Casimir bounds for Cr₁₂ as a 12-site fragment of the face-centred cubic lattice

All 12 sites are Cr³⁺ (s = 3/2). H = Σ J Sᵢ·Sⱼ over 21 bonds (model values, cm⁻¹):
J = 6 on 1–5, 2–3, 2–4, 2–5, 2–6, 2–7, 3–6, 4–7, 5–6, 5–7, 5–8, 5–9, 5–10, 6–9, 7–10, 8–9, 8–10, 8–11, 8–12, 9–11, 10–12
Bound E₀, the lowest of its 1.7×10⁷ energies, by splitting H into solvable pieces.

Bounds, including those in the coupled state's steps, are rounded outwards (lower ones down, upper ones up). Gaps, the slack and its shares come from the printed numbers.

If H is a sum of pieces, E₀ is at least the sum of their lowest eigenvalues. S(A) sums the spins on the sites A, so S(A)² = Σ s(s+1) + 2Σ Sᵢ·Sⱼ. Two such spins of sizes a and b, coupled to c (written a ⊗ b → c), have S(A)·S(B) = [c(c+1) − a(a+1) − b(b+1)]/2. Images are under the 4 symmetries generated by (3 4)(6 7)(9 10)(11 12) and (2 8)(3 11)(4 12)(6 9)(7 10).

Minimizing each bond, E₀ ≥ −21×6×(3/2)×(3/2 + 1) = −472.5. That would need S₅·S(1,2,6…10) = −7×3.75 = −26.25, below its minimum −17.25.

A star is a site with some of its neighbours. A linear program shares the couplings among stars:
  3 S₅·S(1,2,6,7,8) ≥ −3×(3/2)×(15/2 + 1) = −38.25; likewise S₅·S(1,2,8,9,10)
  3 S₂·S(3,4,6,7) ≥ −3×(3/2)×(6 + 1) = −31.5; likewise S₈·S(9,10,11,12)
  3 S₆·S(2,3,5,9) ≥ −3×(3/2)×(6 + 1) = −31.5; likewise S₇·S(2,4,5,10), S₉·S(5,6,8,11) and S₁₀·S(5,7,8,12)
  3 S₃·S(2,6) ≥ −3×(3/2)×(3 + 1) = −18; likewise S₄·S(2,7), S₁₁·S(8,9) and S₁₂·S(8,10)
Pairs in several pieces get their full J: 2×3 = 6 on 1–5, 2–3, 2–5, 2–6, 3–6, 5–6, 6–9 (and pairs equivalent by symmetry). So E₀ ≥ −2×38.25 − 2×31.5 − 4×31.5 − 4×18 = −337.5. No weights do better: ⟨Sᵢ·Sⱼ⟩ = −3.75 on 1–5; −3 on 2–3, 2–4, 3–6, 4–7, 6–9, 7–10, 8–11, 8–12, 9–11, 10–12; −2.25 on 2–5, 2–6, 2–7, 5–6, 5–7, 5–8, 5–9, 5–10, 8–9, 8–10 obeys all such inequalities at this energy. But it makes S(2,3,6)² = 11.25 + 2×(−2×3 − 2.25) = −5.25, below its minimum 0.75.

Adding triangles:
  6 S₅·S(1,2,8) ≥ −6×(3/2)×(9/2 + 1) = −49.5
  3 S(2,3,6)² ≥ 3×(1/2)×(3/2) = 2.25; likewise S(2,4,7)², S(8,9,11)² and S(8,10,12)²
  3 S(5,6,9)² ≥ 3×(1/2)×(3/2) = 2.25; likewise S(5,7,10)²
Subtract the squares' s(s+1) terms, 54×3.75 = 202.5. So E₀ ≥ −49.5 + 4×2.25 + 2×2.25 − 202.5 = −238.5. Bicliques such as S(2,5)·S(6,7) gain nothing.

S(A)², S(B)² and S(A)·S(B) commute, so mixed pieces are solvable too, bonded or not:
  3 S₅·S(1,2,6,8,9) + 0.35 S(1,2,6,8,9)² is least at 3/2 ⊗ 11/2 → 4: 3×(−9.75) + 0.35×35.75 = −16.7375 [2 images]
  2 S₆·S(2,3,5,9) + 0.4 S(2,3,5,9)² is least at 3/2 ⊗ 3 → 3/2: 2×(−6) + 0.4×12 = −7.2 [4 images]
  −0.8 S(2,3)·S(5,9) + 0.6 S(2,3)² + 0.1 S(5,9)² is least at 2 ⊗ 3 → 5: −0.8×6 + 0.6×6 + 0.1×12 = 0 [4 images]
  4 S₃·S(2,6) + 1.65 S(2,6)² is least at 3/2 ⊗ 2 → 1/2: 4×(−4.5) + 1.65×6 = −8.1 [4 images]
  −1.4 S₁·S₂ ≥ −1.4×(3/2)×(3/2) = −3.15; likewise S₁·S₈
  −0.7 S₁·S₆ ≥ −0.7×(3/2)×(3/2) = −1.575; likewise S₁·S₇, S₁·S₉ and S₁·S₁₀
  −1.4 S₂·S₈ ≥ −1.4×(3/2)×(3/2) = −3.15
  −0.7 S₂·S₉ ≥ −0.7×(3/2)×(3/2) = −1.575; likewise S₂·S₁₀, S₆·S₈ and S₇·S₈
  1.3 S₆·S₉ ≥ −1.3×(3/2)×(3/2 + 1) = −4.875; likewise S₇·S₁₀
Pairs in several pieces get their full J: 2×0.7 − 1.4 = 0 on 1–2, 2–8; 2×3 = 6 on 1–5; 0.7 − 0.7 = 0 on 1–6; 4 + 1.2 + 0.8 = 6 on 2–3; 2×3 + 2×0.8 − 2×0.8 = 6 on 2–5; 3.3 + 2 + 0.7 = 6 on 2–6; 0.8 + 0.7 − 0.7 − 0.8 = 0 on 2–9; 0.8 − 0.8 = 0 on 3–5, 3–9; 4 + 2 = 6 on 3–6; 3 + 2 + 0.8 + 0.2 = 6 on 5–6; 2×2 + 1.3 + 0.7 = 6 on 6–9 (and pairs equivalent by symmetry). Subtract the squares' s(s+1) terms, 28.7×3.75 = 107.625. So E₀ ≥ −2×16.7375 − 4×7.2 − 4×8.1 − 2×3.15 − 4×1.575 − 3.15 − 4×1.575 − 2×4.875 − 107.625 = −234.1.

Any state's mean energy bounds E₀ from above. A collinear state with 3, 4, 5, 9, 10 down frustrates 2–6, 2–7, 5–9, 5–10, 8–11, 8–12 and gives −15×13.5 + 6×13.5 = −121.5. In a coupled state Sᵢ acts as gᵢS(A) (projection theorem), with g = 1 at first. Joining A to B adds the energy K times the product S(A)·S(B), where K = Σ J gᵢgⱼ over the bonds between them:
  Align S(2,9) to 3: g = 1/2.
  Align S(4,10) to 3: g = 1/2.
  Align S(5,11) to 3: g = 1/2.
  S(2,9) with S₆, 3 ⊗ 3/2 → 5/2: product (8.75 − 12 − 3.75)/2 = −3.5, K = 2×6×(1/2) = 6, energy −21; g scales by (12 − 3.5)/8.75 = 34/35 and 1/35.
  S(4,10) with S₇, 3 ⊗ 3/2 → 3/2: product (3.75 − 12 − 3.75)/2 = −6, K = 2×6×(1/2) = 6, energy −36; g scales by (12 − 6)/3.75 = 8/5 and −3/5.
  S₁ with S(2,6,9), 3/2 ⊗ 5/2 → 4: product (20 − 3.75 − 8.75)/2 = 3.75, K = 0, energy 0; g scales by (3.75 + 3.75)/20 = 3/8 and 5/8.
  S(1,2,6,9) with S₃, 4 ⊗ 3/2 → 5/2: product (8.75 − 20 − 3.75)/2 = −7.5, K = 6×(17/56) + 6×(1/56) = 27/14, energy −405/28; g scales by (20 − 7.5)/8.75 = 10/7 and −3/7.
  S(4,7,10) with S₁₂, 3/2 ⊗ 3/2 → 1: product (2 − 3.75 − 3.75)/2 = −2.75, K = 6×(4/5) = 4.8, energy −13.2; g scales by 1/2 and 1/2.
  S(4,7,10,12) with S(5,11), 1 ⊗ 3 → 4: product (20 − 2 − 12)/2 = 3, K = 6×(−3/10)×(1/2) + 6×(2/5)×(1/2) = 0.3, energy 0.9; g scales by (2 + 3)/20 = 1/4 and 3/4.
  S(1,2,3,6,9) with S₈, 5/2 ⊗ 3/2 → 4: product (20 − 8.75 − 3.75)/2 = 3.75, K = 6×(85/196) = 255/98, energy 3825/392; g scales by (8.75 + 3.75)/20 = 5/8 and 3/8.
  S(1,2,3,6,8,9) with S(4,5,7,10,11,12), 4 ⊗ 4 → 0: product (0 − 20 − 20)/2 = −20, K > 4.853188, energy < −97.0637.
So E₀ ≤ −21 − 36 − 405/28 − 13.2 + 0.9 + 3825/392 − 97.0637 < −171.07, with S = 0.

method | certified E₀ | relative gap to −194.87
21 bonds | ≥ −472.50 | 142%
+ 220 stars | ≥ −337.50 | 73%
+ 10 triangles | ≥ −238.50 | 22%
+ 10 bicliques | ≥ −238.50 | 22%
27 pieces as above | ≥ −234.10 | 20%
best mixed pieces found on pairs, ≤ 6 connected sites, stars or bicliques (0.3 s) | ≥ −220.17 | 13%
SDP, ⟨O†O⟩ ≥ 0 for O linear in the spins (22 moments, <0.1 s) | ≥ −258.19 | 32%
SDP, O quadratic (621 moments, 0.8 s) | ≥ −200.92 | 3.1%
collinear | ≤ −121.50 | 38%
coupled | ≤ −171.07 | 12%
matrix-product state (80 multiplets kept, S = 0, 3 s) | ≤ −194.87 | 0

Uncertified ⟨Sᵢ·Sⱼ⟩, averaged over images, in the matrix-product state (coupled state in brackets): −2.79 (−2.51) on 1–5, −1.98 (−1.64) on 2–3, −2.23 (−2.42) on 2–5, 0.08 (−0.12) on 2–6, −2.44 (−1.84) on 3–6, −0.93 (−0.50) on 5–6, −2.07 (−2.38) on 6–9. The last split's slack, −194.87 + 234.1 = 39.23, divides among its pieces by how far their means in that state (from unrounded correlations) exceed their minima:
piece | mean | minimum | share with images
4 S₃·S(2,6) + 1.65 S(2,6)² | −5.06 | −8.1 | 31%
−0.8 S(2,3)·S(5,9) + 0.6 S(2,3)² + 0.1 S(5,9)² | 1.8 | 0 | 18%
1.3 S₆·S₉ | −2.7 | −4.875 | 11%
2 S₆·S(2,3,5,9) + 0.4 S(2,3,5,9)² | −6.15 | −7.2 | 11%
−0.7 S₁·S₆ | −0.56 | −1.575 | 10%
−0.7 S₂·S₉ | −0.86 | −1.575 | 7%
3 S₅·S(1,2,6,8,9) + 0.35 S(1,2,6,8,9)² | −15.5 | −16.7375 | 6%
−1.4 S₂·S₈ | −1.9 | −3.15 | 3%
−1.4 S₁·S₂ | −2.78 | −3.15 | 2%
Rounding makes the shares total 99%.